From DG towards DQG, one inequality at a time: azete (C₃H₃N) with C1–C2 at 1.5 Å, (6e, 6o)

The model geometry is planar Cs, with these bond lengths in Å: C1–C2 1.33; C1–C3 1.53; C2–N 1.53; C3–N 1.27; C1–H1 1.07; C2–H2 1.07; C3–H3 1.08. Angles: C3–C1–C2 86°, H1–C1–C2 137°, H2–C2–C1 140°, H3–C3–C1 136°. From there C1–C2 is set to 1.5 Å, with the other exactly given coordinates fixed. H is the Coulomb Hamiltonian of 6 electrons in the 6 natural orbitals of a ¹A′ CASSCF/cc-pVDZ solution, with 11 inner orbitals (11 a′) kept full. This finite model is defined by its integrals in double precision, and its lower bounds say nothing about the continuum.

Orbitals (Cs labels; main atomic weights):
1 (a′): σ(C1–C2); C1 2p 37%, C2 2p 37%
2 (a″): π(C–N, C–C); N 2p 37%, C3 2p 34%
3 (a″): mixed π; C1/C2 2p 70%, N 2p 17%
4 (a″): mixed π; C2 2p 36%, C1 2p 34%, C3 2p 16%
5 (a″): π*(C–N, C–C); C3 2p 37%, N 2p 32%, C1 2p 16%
6 (a′): σ*(C1–C2); C1 2p 29%, C2 2p 29%, C2 2s 20%

The determinant Φ with occupations |222000⟩ lies at −169.6147 hartree. E is H's lowest singlet eigenvalue, in millihartree (mEh) from there, and −E will be called the correlation energy. Starting from the DG lower bound, how much does each short violated inequality of type Q buy?

Energy bounds are rounded outwards (lower ones down, upper ones up). The gaps and percentages that follow come from the printed numbers.

⟨H⟩ is linear in the one- and two-electron density matrices (the moments), so its minimum under conditions that every state obeys is a lower bound, here certified in interval arithmetic. The minimizing moments are called the optimum. With annihilators a, occupations n = a†a and their total N, ⟨B†B⟩ ≥ 0 for any linear combination B of monomials aa (D), a†a† (Q) or a†a (G). The moments are spin-invariant, and obey the sum rules ⟨X(N − 6)⟩ = ⟨XS_z⟩ = 0 for X = 1 or a†a.

Full CI (95 ¹A′ functions) gives a state Ψ with the leading weights |222000⟩ 0.831, |220200⟩ 0.075, |211110⟩ 0.039, |202020⟩ 0.0073, |121101⟩ 0.0068, |202200⟩ 0.0060 and occupations 1.970, 1.910, 1.770, 0.229, 0.091, 0.030. Ψ proves E ≤ −121.741 and is numerically exact, so a lower bound's gap to that is its own slack. DG gives E ≥ −129.012, a gap of 6.0% of the correlation energy, and DQG gives E ≥ −127.801 (5.0%, in 0.05 s). Each step below finds a few monomials that expose a violation in the last optimum, imposes the condition on all their combinations (a small block of its matrix), and minimizes again. Progress is given as a share of the way from DG to DQG. Moments are uncertified, and those of the DG optimum include the occupations 1.965, 1.912, 1.730, 0.268, 0.090, 0.034.

Step 1. The optimum violates Q on orbitals 1 [σ(C1–C2)] and 3, 4 [mixed π]. Take B₁ = a†₄↑a†₄↓, B₂ = a†₃↑a†₃↓ and B₃ = a†₁↑a†₁↓.
rounded mean of | Ψ | DG
B₁†B₁ = (1−n₄↑)(1−n₄↓) = 1 − n₄↑ − n₄↓ + n₄↑n₄↓ | 0.858 | 0.843
B₂†B₂ = (1−n₃↑)(1−n₃↓) = 1 − n₃↑ − n₃↓ + n₃↑n₃↓ | 0.087 | 0.107
B₃†B₃ = (1−n₁↑)(1−n₁↓) = 1 − n₁↑ − n₁↓ + n₁↑n₁↓ | 0.008 | 0.010
B₁†B₂ = a₄↓a₄↑a†₃↑a†₃↓ = a†₃↑a†₃↓a₄↓a₄↑ | −0.258 | −0.292
B₁†B₃ = a₄↓a₄↑a†₁↑a†₁↓ = a†₁↑a†₁↓a₄↓a₄↑ | −0.005 | −0.026
B₂†B₃ = a₃↓a₃↑a†₁↑a†₁↓ = a†₁↑a†₁↓a₃↓a₃↑ | 0.003 | −0.018
For B = B₁ + 2B₂ + 2B₃, the last column gives ⟨B†B⟩ = 0.843 + 4×0.107 + 4×0.010 − 4×0.292 − 4×0.026 − 8×0.018 = −0.105, against 0.210 in Ψ. Then E ≥ −128.858, up by 0.154, and 13% of the way.

Step 2. The optimum violates Q on orbitals 1 [σ(C1–C2)] and 2 [π(C–N, C–C)]. Take B₁ = a†₂↑a†₂↓ and B₂ = a†₁↑a†₁↓.
rounded mean of | Ψ | after step 1
B₁†B₁ = (1−n₂↑)(1−n₂↓) = 1 − n₂↑ − n₂↓ + n₂↑n₂↓ | 0.021 | 0.020
B₂†B₂ = (1−n₁↑)(1−n₁↓) = 1 − n₁↑ − n₁↓ + n₁↑n₁↓ | 0.008 | 0.010
B₁†B₂ = a₂↓a₂↑a†₁↑a†₁↓ = a†₁↑a†₁↓a₂↓a₂↑ | 0.001 | 0.019
In the last column the cross term's size exceeds the Cauchy–Schwarz limit √(0.020×0.010) = 0.014. For B = B₁ − B₂, ⟨B†B⟩ = 0.020 + 0.010 − 2×0.019 = −0.008, against 0.027 in Ψ. Then E ≥ −128.842, up by 0.016, and 14% of the way.

Step 3. The optimum violates Q on orbitals 1 [σ(C1–C2)], 2 [π(C–N, C–C)] and 6 [σ*(C1–C2)]. Take B₁ = a†₆↑a†₆↓, B₂ = a†₂↑a†₂↓ and B₃ = a†₁↑a†₁↓.
rounded mean of | Ψ | after step 2
B₁†B₁ = (1−n₆↑)(1−n₆↓) = 1 − n₆↑ − n₆↓ + n₆↑n₆↓ | 0.978 | 0.978
B₂†B₂ = (1−n₂↑)(1−n₂↓) = 1 − n₂↑ − n₂↓ + n₂↑n₂↓ | 0.021 | 0.021
B₃†B₃ = (1−n₁↑)(1−n₁↓) = 1 − n₁↑ − n₁↓ + n₁↑n₁↓ | 0.008 | 0.010
B₁†B₂ = a₆↓a₆↑a†₂↑a†₂↓ = a†₂↑a†₂↓a₆↓a₆↑ | −0.005 | −0.015
B₁†B₃ = a₆↓a₆↑a†₁↑a†₁↓ = a†₁↑a†₁↓a₆↓a₆↑ | −0.085 | −0.099
B₂†B₃ = a₂↓a₂↑a†₁↑a†₁↓ = a†₁↑a†₁↓a₂↓a₂↑ | 0.001 | 0.014
For B = B₁ − 3B₂ + 7B₃, the last column gives ⟨B†B⟩ = 0.978 + 9×0.021 + 49×0.010 + 6×0.015 − 14×0.099 − 42×0.014 = −0.227, against 0.357 in Ψ. Then E ≥ −128.759, up by 0.083, and 21% of the way.

Step 4. The optimum violates Q on orbitals 1 [σ(C1–C2)], 3 [mixed π] and 6 [σ*(C1–C2)]. Take B₁ = a†₆↑a†₆↓, B₂ = a†₃↑a†₃↓ and B₃ = a†₁↑a†₁↓.
rounded mean of | Ψ | after step 3
B₁†B₁ = (1−n₆↑)(1−n₆↓) = 1 − n₆↑ − n₆↓ + n₆↑n₆↓ | 0.9778 | 0.9777
B₂†B₂ = (1−n₃↑)(1−n₃↓) = 1 − n₃↑ − n₃↓ + n₃↑n₃↓ | 0.0872 | 0.1102
B₃†B₃ = (1−n₁↑)(1−n₁↓) = 1 − n₁↑ − n₁↓ + n₁↑n₁↓ | 0.0077 | 0.0101
B₁†B₂ = a₆↓a₆↑a†₃↑a†₃↓ = a†₃↑a†₃↓a₆↓a₆↑ | −0.0130 | −0.0221
B₁†B₃ = a₆↓a₆↑a†₁↑a†₁↓ = a†₁↑a†₁↓a₆↓a₆↑ | −0.0850 | −0.0985
B₂†B₃ = a₃↓a₃↑a†₁↑a†₁↓ = a†₁↑a†₁↓a₃↓a₃↑ | 0.0029 | −0.0105
For B = B₁ + B₂ + 8B₃, the last column gives ⟨B†B⟩ = 0.9777 + 0.1102 + 64×0.0101 − 2×0.0221 − 16×0.0985 − 16×0.0105 = −0.0539, against 0.2182 in Ψ. Then E ≥ −128.711, up by 0.048, and 25% of the way.

Step 5. The optimum violates Q on orbitals 2 [π(C–N, C–C)], 3, 4 [mixed π] and 5 [π*(C–N, C–C)]. Take B₁ = a†₃↑a†₅↓, B₂ = a†₂↑a†₄↓ and B₃ = a†₂↑a†₅↓.
rounded mean of | Ψ | after step 4
B₁†B₁ = (1−n₃↑)(1−n₅↓) = 1 − n₃↑ − n₅↓ + n₃↑n₅↓ | 0.095723 | 0.117203
B₂†B₂ = (1−n₂↑)(1−n₄↓) = 1 − n₂↑ − n₄↓ + n₂↑n₄↓ | 0.025896 | 0.026024
B₃†B₃ = (1−n₂↑)(1−n₅↓) = 1 − n₂↑ − n₅↓ + n₂↑n₅↓ | 0.017910 | 0.013857
B₁†B₂ = a₅↓a₃↑a†₂↑a†₄↓ = a†₂↑a†₄↓a₅↓a₃↑ | 0.038297 | 0.045071
B₁†B₃ = −(1 − n₅↓)a†₂↑a₃↑ | 0.008126 | 0.007468
B₂†B₃ = −(1 − n₂↑)a†₅↓a₄↓ | −0.008123 | −0.007927
For B = 7B₁ − 16B₂ − 13B₃, the last column gives ⟨B†B⟩ = 49×0.117203 + 256×0.026024 + 169×0.013857 − 224×0.045071 − 182×0.007468 − 416×0.007927 = −0.005788, against 0.909965 in Ψ. Then E ≥ −128.711, with no visible gain.

At step 5, withdrawing the block of step 1, 2, 3, 4 or 5 would cost 0.058, under 0.001, 0.080, 0.047 or under 0.001 mEh. After step 5 the search finds nothing more to add. After step 5, the whole matrix still has an eigenvalue of −0.018 in Q.